Stability against breakup of charges (−4, +3, +3, −2) of masses (5, 3, 1.5, 1)

Four point charges move in continuous three-dimensional space, with H = Σ pᵢ²/2mᵢ + Σᵢ<ⱼ qᵢqⱼ/rᵢⱼ and ħ = 1. Particles 1 to 4 have charges −4, +3, +3, −2 and masses 5, 3, 1.5, 1. E is the bottom of the spectrum, at zero total momentum. Labels such as 12 name groups of particles. Is there a bound state, and by how much?

All bounds are rounded outwards (lower ones down, upper ones up). Percentages come from the printed numbers and, except the first trial function's, are rounded down.

By the HVZ theorem the continuum starts at the lowest breakup into two fragments. A trial energy proves binding only against lower bounds on those. A fragment with no attraction counts as 0, and a pair with attraction −g/r and ν = 1/mᵢ + 1/mⱼ has −g²/(2ν). Triples are bounded below by a verified local energy (Barta) or by their pairs. Upper bounds come from Gaussians or from their own breakups. Rounded outwards:
12: g = 12, ν = 8/15, energy −135
13: g = 12, ν = 13/15, energy [−83.077, −83.076]
24: g = 6, ν = 4/3, energy −13.5
34: g = 6, ν = 5/3, energy −10.8
123: [−144.245, −143.839], at least 6.5% below its pair 12
124: [−135.230, −135.000], not shown to be below its pair 12
134: [−83.218, −83.076], not shown to be below its pair 13
234: [−13.522, −13.500], not shown to be below its pair 24

The breakups are:
fragments | their charges | energy
12 + 34 | −1, +1 | −145.8
123 + 4 | +2, −2 | [−144.245, −143.839]
124 + 3 | −3, +3 | [−135.230, −135.000]
13 + 24 | −1, +1 | [−96.577, −96.576]
134 + 2 | −3, +3 | [−83.218, −83.076]
234 + 1 | +4, −4 | [−13.522, −13.500]
14 + 23 | −6, +6 | 0
The lowest is 12 + 34. If the lowest breakup has oppositely charged fragments, their 1/r tail binds them. Here every breakup is of that type. So the system is bound whatever a trial function gives.

A first trial function is exp(−Σ aᵢⱼrᵢⱼ²), with a₁₂ = 140, a₁₃ = 2.4, a₂₄ = 0.53, a₃₄ = 2.7 and the rest zero. Its kinetic energy is (3/2)Σaν ≈ (3/2)(140 × 8/15 + 2.4 × 13/15 + 0.53 × 4/3 + 2.7 × 5/3) ≈ 122.9. Each ⟨1/r⟩ is √(8/(πΩ)), where Ω is the pair's resistance in a network of conductances aᵢⱼ: Ω₁₂ = 0.007124, Ω₁₃ = 0.3519, Ω₁₄ = 0.5560, Ω₂₃ = 0.3568, Ω₂₄ = 0.5589, Ω₃₄ = 0.3192. The potential energy is −12 × 18.91 − 12 × 2.690 + 8 × 2.140 + 9 × 2.672 − 6 × 2.135 − 6 × 2.824 ≈ −247.8. The total, about −124.9, is 14% short of −145.800.

Sums of such Gaussians, with every aᵢⱼ locally optimized as a random search adds terms, under a growing cap on their widths, give in ball arithmetic the upper bounds U. Margins are relative, and rounded down.
Gaussians | U | margin below −145.800 | seconds
1 | −124.8 | −14.5% | 0.03
3 | −144.4 | −0.961% | 0.1
8 | −148.2 | 1.64% | 0.3
20 | −150.012 | 2.88% | 1.0
60 | −150.428 | 3.17% | 2.8
200 | −150.473 | 3.20% | 12
With one Gaussian, this search's gain over the function above is lost in the rounding.

U first passes −145.800 with eight Gaussians. The system is bound, by at least 4.67. A separate splitting of H into triples gives E ≥ −153.76, so the binding energy is at most 7.96.

In the last trial state (⟨1/r⟩ is rounded so as to raise the energy, and ⟨r⟩ is uncertified):
pairs | qᵢqⱼ | ⟨1/r⟩ | ⟨r⟩ | ⟨r⟩ of the pair alone
12 | −12 | 21.653 | 0.0706 | 0.0667
13 | −12 | 6.1165 | 0.277 | 0.108
14 | +8 | 2.5907 | 0.519 | –
23 | +9 | 5.1201 | 0.289 | –
24 | −6 | 2.6192 | 0.521 | 0.333
34 | −6 | 3.1335 | 0.479 | 0.417